An exotic atom with two τ⁻, one π⁻ and one μ⁻ around a charge 4

Two τ⁻, one π⁻ and one μ⁻, with masses rounded to 17, 4/3 and 1, move in the continuum around a fixed point charge, with Coulomb forces alone: H = Σ (pᵢ²/(2mᵢ) − 4/rᵢ) + Σ 1/rᵢⱼ. The τ⁻ are spin-½ fermions. Bound the lowest energy E.

Final and intermediate bounds are rounded outwards (lower ones down, upper ones up). Gaps come from the printed bounds.

1. No repulsion. The 1s orbitals have exponents 68, 16/3 and 4 and energies −136, −32/3 and −8, so E ≥ −2·136 − 32/3 − 8 = −872/3 ≥ −290.67.

2. Pair projections. By Cauchy–Schwarz, 1/rᵢⱼ is at least 1/⟨rᵢⱼ⟩ times the projector on both being in 1s. For 1s exponents a and b, ⟨r⟩ = 3/(2a) + 3/(2b) − (3a² + 7ab + 3b²)/(2(a + b)³). With lengths in units of 1/4:
τ⁻τ⁻: ⟨r⟩ = 35/(16·17) ≤ 0.1287, and 4/0.1287 ≥ 31.080
τ⁻π⁻: ⟨r⟩ = 3/34 + 3/(8/3) − (3·17² + 7·17·(4/3) + 3·(4/3)²)/(2·(55/3)³) ≤ 1.130, and 4/1.130 ≥ 3.539
τ⁻μ⁻: ⟨r⟩ = 3/34 + 3/2 − (3·17² + 7·17 + 3·1²)/(2·18³) ≤ 1.504, and 4/1.504 ≥ 2.659
π⁻μ⁻: ⟨r⟩ = 3/(8/3) + 3/2 − (3·(4/3)² + 7·(4/3) + 3·1²)/(2·(7/3)³) ≤ 1.930, and 4/1.930 ≥ 2.072
Leaving 1s costs at least 102 for τ⁻, 8 for π⁻ and 6 for μ⁻. The projectors commute, so it's enough to list the extra energy by how many of each species stay in 1s:
(2, 1, 1): 31.080 + 2·3.539 + 2·2.659 + 2.072 = 45.548
(2, 1, 0): 6 + 31.080 + 2·3.539 = 44.158
(2, 0, 1): 8 + 31.080 + 2·2.659 = 44.398
(2, 0, 0): 8 + 6 + 31.080 = 45.08
(1, 1, 1): 102 + 3.539 + 2.659 + 2.072 = 110.27
In all other cases the excitations alone cost more than the first row. The least is at (2, 1, 0), so E ≥ −872/3 + 44.158 ≥ −246.51.

3. A trial state. The orbital e^(−ar) has ⟨p²⟩ = a² and ⟨1/r⟩ = a, and repels e^(−br) by ab(a² + 3ab + b²)/(a + b)³. Use e^(−63r) for τ⁻, e^(−2r) for π⁻ and e^(−2r) for μ⁻, with opposite spins for the two τ⁻.
τ⁻: 63²/34 − 4·63 ≤ −135.26
π⁻: 2²/(8/3) − 4·2 = −6.5
μ⁻: 2²/2 − 4·2 = −6
τ⁻τ⁻: ⟨1/r⟩ = 5·63/8 = 39.375
τ⁻π⁻: ⟨1/r⟩ = 63·2·(63² + 3·63·2 + 2²)/65³ ≤ 1.997
τ⁻μ⁻: ⟨1/r⟩ = 63·2·(63² + 3·63·2 + 2²)/65³ ≤ 1.997
π⁻μ⁻: ⟨1/r⟩ = 5·2/8 = 1.25
E ≤ −2·135.26 − 6.5 − 6 + 39.375 + 2·1.997 + 2·1.997 + 1.25 ≤ −234.40.

Result: −246.51 ≤ E ≤ −234.40. The gap is 21.5% of the trial energy's rise above step 1, 56.27. The trial orbitals correspond to charges of about 3.71 for τ⁻, 1.50 for π⁻ and 2.00 for μ⁻. Step 2 is limited by the escape of one μ⁻ from 1s, which saves 1.39 against (2, 1, 1).

Second case. Two τ⁻, one π⁻ and one μ⁻, with masses rounded to 17, 4/3 and 1, move in the continuum around a fixed point charge, with Coulomb forces alone: H = Σ (pᵢ²/(2mᵢ) − 5/rᵢ) + Σ 1/rᵢⱼ.

1. No repulsion. The 1s orbitals have exponents 85, 20/3 and 5 and energies −425/2, −50/3 and −25/2, so E ≥ −2·(425/2) − 50/3 − 25/2 = −2725/6 ≥ −454.17.

2. Pair projections. With lengths in units of 1/5:
τ⁻τ⁻: ⟨r⟩ = 35/(16·17) ≤ 0.1287, and 5/0.1287 ≥ 38.850
τ⁻π⁻: ⟨r⟩ = 3/34 + 3/(8/3) − (3·17² + 7·17·(4/3) + 3·(4/3)²)/(2·(55/3)³) ≤ 1.130, and 5/1.130 ≥ 4.424
τ⁻μ⁻: ⟨r⟩ = 3/34 + 3/2 − (3·17² + 7·17 + 3·1²)/(2·18³) ≤ 1.504, and 5/1.504 ≥ 3.324
π⁻μ⁻: ⟨r⟩ = 3/(8/3) + 3/2 − (3·(4/3)² + 7·(4/3) + 3·1²)/(2·(7/3)³) ≤ 1.930, and 5/1.930 ≥ 2.590
Leaving 1s costs at least 159.37 for τ⁻, 12.5 for π⁻ and 9.37 for μ⁻.
(2, 1, 1): 38.850 + 2·4.424 + 2·3.324 + 2.590 = 56.936
(2, 1, 0): 9.37 + 38.850 + 2·4.424 = 57.068
(2, 0, 1): 12.5 + 38.850 + 2·3.324 = 57.998
(2, 0, 0): 12.5 + 9.37 + 38.850 = 60.72
(1, 1, 1): 159.37 + 4.424 + 3.324 + 2.590 = 169.708
In all other cases the excitations alone cost more than the first row. The least is at (2, 1, 1), so E ≥ −2725/6 + 56.936 ≥ −397.24.

3. A trial state. Use e^(−80r) for τ⁻, e^(−4r) for π⁻ and e^(−3r) for μ⁻, with opposite spins for the two τ⁻.
τ⁻: 80²/34 − 5·80 ≤ −211.76
π⁻: 4²/(8/3) − 5·4 = −14
μ⁻: 3²/2 − 5·3 = −10.5
τ⁻τ⁻: ⟨1/r⟩ = 5·80/8 = 50
τ⁻π⁻: ⟨1/r⟩ = 80·4·(80² + 3·80·4 + 4²)/84³ ≤ 3.983
τ⁻μ⁻: ⟨1/r⟩ = 80·3·(80² + 3·80·3 + 3²)/83³ ≤ 2.993
π⁻μ⁻: ⟨1/r⟩ = 4·3·(4² + 3·4·3 + 3²)/7³ ≤ 2.135
E ≤ −2·211.76 − 14 − 10.5 + 50 + 2·3.983 + 2·2.993 + 2.135 ≤ −381.93.

Result: −397.24 ≤ E ≤ −381.93. The gap is 21.2% of the trial energy's rise above step 1, 72.24. The trial orbitals correspond to charges of about 4.71 for τ⁻, 3.00 for π⁻ and 3.00 for μ⁻.

Third case. Two τ⁻, one π⁻ and one μ⁻, with masses rounded to 17, 4/3 and 1, move in the continuum around a fixed point charge, with Coulomb forces alone: H = Σ (pᵢ²/(2mᵢ) − 10/rᵢ) + Σ 1/rᵢⱼ.

1. No repulsion. The 1s orbitals have exponents 170, 40/3 and 10 and energies −850, −200/3 and −50, so E ≥ −2·850 − 200/3 − 50 = −5450/3 ≥ −1816.7.

2. Pair projections. With lengths in units of 1/10:
τ⁻τ⁻: ⟨r⟩ = 35/(16·17) ≤ 0.1287, and 10/0.1287 ≥ 77.70
τ⁻π⁻: ⟨r⟩ = 3/34 + 3/(8/3) − (3·17² + 7·17·(4/3) + 3·(4/3)²)/(2·(55/3)³) ≤ 1.130, and 10/1.130 ≥ 8.84
τ⁻μ⁻: ⟨r⟩ = 3/34 + 3/2 − (3·17² + 7·17 + 3·1²)/(2·18³) ≤ 1.504, and 10/1.504 ≥ 6.64
π⁻μ⁻: ⟨r⟩ = 3/(8/3) + 3/2 − (3·(4/3)² + 7·(4/3) + 3·1²)/(2·(7/3)³) ≤ 1.930, and 10/1.930 ≥ 5.18
Leaving 1s costs at least 637.5 for τ⁻, 50 for π⁻ and 37.5 for μ⁻.
(2, 1, 1): 77.70 + 2·8.84 + 2·6.64 + 5.18 = 113.84
(2, 1, 0): 37.5 + 77.70 + 2·8.84 = 132.88
(2, 0, 1): 50 + 77.70 + 2·6.64 = 140.98
(2, 0, 0): 50 + 37.5 + 77.70 = 165.2
(1, 1, 1): 637.5 + 8.84 + 6.64 + 5.18 = 658.16
In all other cases the excitations alone cost more than the first row. The least is at (2, 1, 1), so E ≥ −5450/3 + 113.84 = −127712/75 ≥ −1702.9.

3. A trial state. Use e^(−165r) for τ⁻, e^(−10r) for π⁻ and e^(−8r) for μ⁻, with opposite spins for the two τ⁻.
τ⁻: 165²/34 − 10·165 ≤ −849.2
π⁻: 10²/(8/3) − 10·10 = −62.5
μ⁻: 8²/2 − 10·8 = −48
τ⁻τ⁻: ⟨1/r⟩ = 5·165/8 ≤ 103.13
τ⁻π⁻: ⟨1/r⟩ = 165·10·(165² + 3·165·10 + 10²)/175³ ≤ 9.94
τ⁻μ⁻: ⟨1/r⟩ = 165·8·(165² + 3·165·8 + 8²)/173³ ≤ 7.97
π⁻μ⁻: ⟨1/r⟩ = 10·8·(10² + 3·10·8 + 8²)/18³ ≤ 5.55
E ≤ −2·849.2 − 62.5 − 48 + 103.13 + 2·9.94 + 2·7.97 + 5.55 = −1664.4.

Result: −1702.9 ≤ E ≤ −1664.4. The gap is 25.3% of the trial energy's rise above step 1, 152.3. The trial orbitals correspond to charges of about 9.71 for τ⁻, 7.50 for π⁻ and 8.00 for μ⁻.